Weighted clusters for the spin-1/2 XXZ model in a field on the frustrated bilayer honeycomb lattice, J = (1, 1, 1), Δ = 0.5, h = 2

Spins 1/2 sit on the infinite frustrated bilayer honeycomb lattice. Its 2D cell has four sites (A1 to A4), and A4(−1,0) is A4 shifted by (−1,0) cells. Each cell's 14 bonds form three symmetry classes:
class 1, J₁ = 1: A1–A4, A1–A4(−1,0), A1–A4(0,−1), A2–A3, A2–A3(1,0), A2–A3(0,1) (in a layer, making separate nets)
class 2, J₂ = 1: A1–A3, A2–A4 (rungs, making dimers)
class 3, J₃ = 1: A1–A2, A1–A2(−1,0), A1–A2(0,−1), A3–A4, A3–A4(−1,0), A3–A4(0,−1) (diagonals between the layers, making separate nets)
H = Σ J (SˣᵢSˣⱼ + SʸᵢSʸⱼ + Δ SᶻᵢSᶻⱼ) − h Σ Sᶻᵢ counts each bond once, with Δ = 0.5, h = 2 and ħ = 1. Bound the ground-state energy per site, e.

Bounds are rounded outwards (lower ones down, upper ones up). Gaps and percentages come from the printed numbers.

Let t₁, t₂, t₃ be the means of ⟨SˣSˣ + SʸSʸ⟩ over each class, z₁, z₂, z₃ those of ⟨SᶻSᶻ⟩ over each class and m that of ⟨Sᶻ⟩ over the sites. Then e = 1.5 t₁ + 0.5 t₂ + 1.5 t₃ + 0.75 z₁ + 0.25 z₂ + 0.75 z₃ − 2m. Let each bond take the field (2/7)|J| from each end. One bond splits by its total Sᶻ, with levels −0.625, 0.375, −9/56, 23/56. Term by term, e ≥ −(7/2) × 0.625 = −2.1875.

Any state bounds e from above. These repeat a unit along the given cell vectors, perhaps with commuting or disjoint gates on top, so that interval arithmetic can evaluate them on the infinite lattice.
optimized unit | repeated by | e ≤
four unentangled spins | (1,0) (0,1) | −0.8602
four spins with 14 commuting gates exp(−iθSᶻSᶻ), one a bond, in local axes | (1,0) (0,1) | −0.9099
one 16-site cluster | (2,0) (0,2) | −0.8976
one 12-site cluster joined by three 4-site gates | (1,1) (1,−2) | −0.9162

For Anderson's cluster bound, spread one cell's total couplings, 6 for t₁, 2 for t₂, 6 for t₃, 3 for z₁, 1 for z₂, 3 for z₃ and −8 for m, over the matching terms in a cluster, to make an operator W. Averaged over its symmetry copies, ⟨W⟩ = 4e in the ground state, so e ≥ λ/4 for its lowest eigenvalue λ. The weights can be tuned, and other terms added with weights that cancel over equivalent places, since neither changes that average. These are six of 45 clusters tried with tuned weights, each the best trade-off of bound and simplicity in its size range, except V, picked as a weaker contrast:
I, A1 with four of its seven neighbours: A1, A3, A4, A4(−1,0), A4(0,−1)
II, A1 with six of its seven neighbours: A1, A4, A4(−1,0), A4(0,−1), A2, A2(−1,0), A2(0,−1)
III, a class-2 bond with its six neighbours: A1, A3, A2, A4, A2(−1,0), A2(0,−1), A4(−1,0), A4(0,−1)
IV, a tetrahedron with its eight neighbours: A1, A2, A3, A4, A1(1,0), A1(0,1), A2(−1,0), A2(0,−1), A3(1,0), A3(0,1), A4(−1,0), A4(0,−1)
V, A1 with its seven neighbours and four further sites: A1, A4, A3, A2, A4(−1,0), A4(0,−1), A2(−1,0), A2(0,−1), A1(−1,0), A1(0,−1), A3(−1,0), A3(0,−1)
VI, a tetrahedron with its eight neighbours and two further sites: A1, A2, A3, A4, A1(1,0), A1(0,1), A3(1,0), A3(0,1), A2(−1,0), A2(0,−1), A4(−1,0), A4(0,−1), A1(1,−1), A1(−1,1)

The table has certified lower bounds on e, with the number of free weights in brackets. The gap is from a row's best bound to the best trial state's energy, relative to that energy's magnitude, 0.9162.
cluster | sites | bonds by class | equal weights | tuned weights | added pair terms | added three-site terms | gap | seconds
I | 5 | 3+1+3 | −1.1556 | −1.1247 (2) | none free | none free | 23% | 0.1
II | 7 | 3+3+3 | −1.3907 | −1.0048 (2) | −1.0048 (4) | −1.0048 (13) | 9.7% | 0.6
III | 8 | 6+4+6 | −1.1972 | −0.9894 (3) | none free | −0.9887 (7) | 7.9% | 0.8
IV | 12 | 10+6+10 | −1.1069 | −0.9591 (7) | −0.9558 (11) | −0.9553 (48) | 4.3% | 6
V | 12 | 10+6+10 | −1.0555 | −0.9685 (17) | −0.9563 (29) | −0.9553 (167)* | 4.3% | 54
VI | 14 | 12+6+12 | −1.0566 | −0.9572 (38) | −0.9502 (86)* | not run | 3.7% | 99
A * marks a search that stopped early. On VI, tuned weights close 71% of the gap from −1.0566 and added pair terms 5.0%.

Number the sites of III from 1 to 8. Each row's terms share its weight evenly.
for | terms | equal weight | mean in a ground state of that W | tuned weight
t₁ | 1–4, 1–7, 1–8, 2–3, 2–5, 2–6 | 6 | −0.209 | 6
t₂ | 1–2 | 0.5 | 0.190 | 0.16
t₂ | 3–4, 5–7, 6–8 | 1.5 | 0.099 | 1.84
t₃ | 1–3, 1–5, 1–6, 2–4, 2–7, 2–8 | 6 | −0.209 | 6
z₁ | 1–4, 1–7, 1–8, 2–3, 2–5, 2–6 | 3 | −0.109 | 3
z₂ | 1–2 | 0.25 | 0.060 | 0.61
z₂ | 3–4, 5–7, 6–8 | 0.75 | 0.151 | 0.39
z₃ | 1–3, 1–5, 1–6, 2–4, 2–7, 2–8 | 3 | −0.109 | 3
m | 1, 2 | −2 | −0.173 | −4.98
m | 3, 4, 5, 6, 7, 8 | −6 | 0.391 | −3.02
Equal weights let m be −0.173 on site 1 but 0.391 on the equivalent site 3. Tuning gives these two terms the weights −2.5 and −0.50, and both means become 0.207 in a mixture of the tuned W's lowest states. For total Sᶻ = 0, 1, 2, 3, 4, W's lowest levels are −3.7694, −3.9574, −3.9574, −3.4965, −2.2500, and no other sector goes below the least of them. With these rounded weights, interval Cholesky factorization proves W ≥ −3.9574, so e ≥ −0.9894.

The best lower bound is the table's entry for VI with added pair terms, whose certificate isn't printed. So −0.9502 ≤ e ≤ −0.9162, which is 0.0560 to 0.0900 below the unentangled state's −0.8602. Diagonalizing 16 sites with periods (2,−2) (1,1) gives an uncertified −0.9451.
uncertified mean | optimum of cluster VI | best trial state | difference × coefficient in e
t₁ | −0.2242 | −0.2153 | 0.0134
t₂ | 0.2058 | 0.2026 | −0.0016
t₃ | −0.2241 | −0.2153 | 0.0132
z₁ | 0.0131 | 0.0165 | 0.0026
z₂ | 0.0441 | 0.0474 | 0.0008
z₃ | 0.0131 | 0.0165 | 0.0026
m | 0.2050 | 0.2041 | 0.0018
The last column adds up to 0.0328, which differs from cluster VI's gap of 0.0340 as its optimum's means are only approximate.

Retuning cluster IV, without added terms, at other values of h gives these bounds, beside some of its uncertified means:
h | e ≥ | m
0.5 | −0.7794 | 0.05
1 | −0.8145 | 0.09
1.5 | −0.8739 | 0.15
2.5 | −1.0732 | 0.25
3 | −1.2133 | 0.32
4 | −1.5834 | 0.42
Used as a trial state at another h, the original ground state has energy e + (−m)(h − 2), which can't be below that row's bound. Since e ≤ −0.9162, h = 3 gives m ≤ (−1.2133 + 0.9162)/(−1) ≤ 0.298 and h = 1 gives m ≥ (−0.8145 + 0.9162)/1 ≥ 0.101.